Partition function of an Ising spin glass on a small-world ring

Spins σ = ±1 on sites a to i have H = −ΣJσσ′ over 15 bonds.
J = 1: bc, ef, fg, gh, gi
J = −1: ab, ac, ai, be, bh, cd, de, df, di, hi
Bound ln Z at kT = 1.

Bounds are rounded outwards (lower ones down, upper ones up), and the gaps between them come from the printed numbers.

As a trial state, keep only the tree ac, ai, bc, bh, df, di, ef, fg. Correlations multiply along it, with t = tanh(1) = 0.7616, so the other bonds' J⟨σσ⟩ are: ab via c, t²; be via caidf, −t⁶; cd via ai, t³; de via f, t²; gh via fdiacb, −t⁷; gi via fd, t³; hi via bca, t⁴. Gibbs–Bogoliubov adds (2t² + 2t³ + t⁴ − t⁶ − t⁷)/T to 9 ln 2 + 8 ln cosh(1), so ln Z ≥ 11.744. Retuning the tree's correlations gives 12.267, with ac moving most, to −0.98.

If a random tree contains each bond with probability ρ, then H is the mean of tree models with couplings J/ρ, and convexity bounds ln Z from above. With the two trees
ab, ac, be, df, di, ef, gh, hi
ai, bc, bh, cd, de, ef, fg, gi
equally likely, ln Z ≤ 9 ln 2 + 7 ln cosh(2) + ln cosh(1) ≤ 15.948. Over all 1,903 spanning trees, ρ is the effective resistance: it runs from about 0.49 on de to 106/173 on fg. The unrounded values give 15.885.

Any n sites can hold Σρ ≤ n − 1, and within that limit the best ρ evens out |J|/ρ. The densest part is the whole graph, with Σ|J| = 15 for eight tree bonds. So ln Z ≤ 9 ln 2 + 8 ln cosh(15/8) ≤ 15.880, whatever the signs.

Splitting Z by the relative signs of some spins merges them into one, which feels the sum of their fields. Each line bounds one branch's ln Z with its own best ρ, after any constant ΣJσσ′/T among the merged spins.
c = e: field −a − 2d + f; 8 ln 2 + 2 ln cosh(2) + 5 ln cosh(9/5) ≤ 13.8643
c = −e: field −a + 2b − f; 8 ln 2 + 2 ln cosh(2) + 5 ln cosh(9/5) ≤ 13.8643
c = e = i: field −2a − 3d + f + g − h; 7 ln 2 + ln cosh(3) + 5 ln cosh(2) ≤ 13.787
c = e = −i: field −d + f − g + h; 7 ln 2 + 4 ln cosh(7/4) + 2 ln cosh(1) ≤ 10.067
c = −e = i: field −2a + 2b − d − f + g − h; 7 ln 2 + 2 ln cosh(5/2) + 4 ln cosh(2) ≤ 13.780
c = −e = −i: field 2b + d − f − g + h; 7 ln 2 + 5 ln cosh(2) + ln cosh(1) ≤ 11.911
c = e = i = g: field −2a − 3d + 2f; 1 + 6 ln 2 + 2 ln cosh(3) + ln cosh(2) + 2 ln cosh(1) ≤ 11.9702
c = e = i = −g: field −2a − 3d − 2h; −1 + 6 ln 2 + ln cosh(3) + 3 ln cosh(2) + ln cosh(1) ≤ 9.8771
c = e = −i = g: field −d + 2f + 2h; −1 + 6 ln 2 + 3 ln cosh(2) + 2 ln cosh(1) ≤ 8.0015
c = e = −i = −g: field −d; 1 + 6 ln 2 + 4 ln cosh(1) ≤ 6.8941
c = −e = i = g: field −2a + 2b − d; 1 + 6 ln 2 + 2 ln cosh(5/2) + 3 ln cosh(1) ≤ 10.0874
c = −e = i = −g: field −2a + 2b − d − 2f − 2h; −1 + 6 ln 2 + 3 ln cosh(8/3) + 2 ln cosh(2) ≤ 11.7439
c = −e = −i = g: field 2b + d + 2h; −1 + 6 ln 2 + 2 ln cosh(5/2) + 3 ln cosh(1) ≤ 8.0874
c = −e = −i = −g: field 2b + d − 2f; 1 + 6 ln 2 + 3 ln cosh(2) + 2 ln cosh(1) ≤ 10.0015
The table sums Z over these branches and those of further splits, giving each its own retuned tree for the lower bound. The spins are picked greedily for the upper bound, in an untimed search. Gaps are relative to ln Z − 9 ln 2, which by enumeration is 6.236.
spins merged | ln Z ≥ | ln Z ≤ | gap | time
ce | 12.292 | 14.558 | 36% | 0.09 s
cei | 12.384 | 14.562 | 35% | 0.1 s
ceig | 12.467 | 12.785 | 5.1% | 0.1 s
ceigd | 12.473 | 12.489 | 0.26% | 0.2 s
ceigdb | 12.474 | 12.475 | 0.016% | 0.04 s

Of three rings of 3 bonds, ghi is frustrated; of four rings of 4 bonds, bcde is frustrated. Enumeration gives the levels −11 (×2), −9 (×14), −7 (×20), −5 (×30), … and ln Z = 12.474. Bethe's choice ρ = 1 gives 12.745, which the bounds already show to be too high. At other temperatures, without branching, ln Z is bounded as follows.
T | tree ≥ | exact | reweighted ≤
4 | 6.53 | 6.72 | 7.09
2 | 7.77 | 8.13 | 9.34
1/2 | 22.79 | 22.82 | 30.70
1/4 | 44.69 | 44.70 | 60.70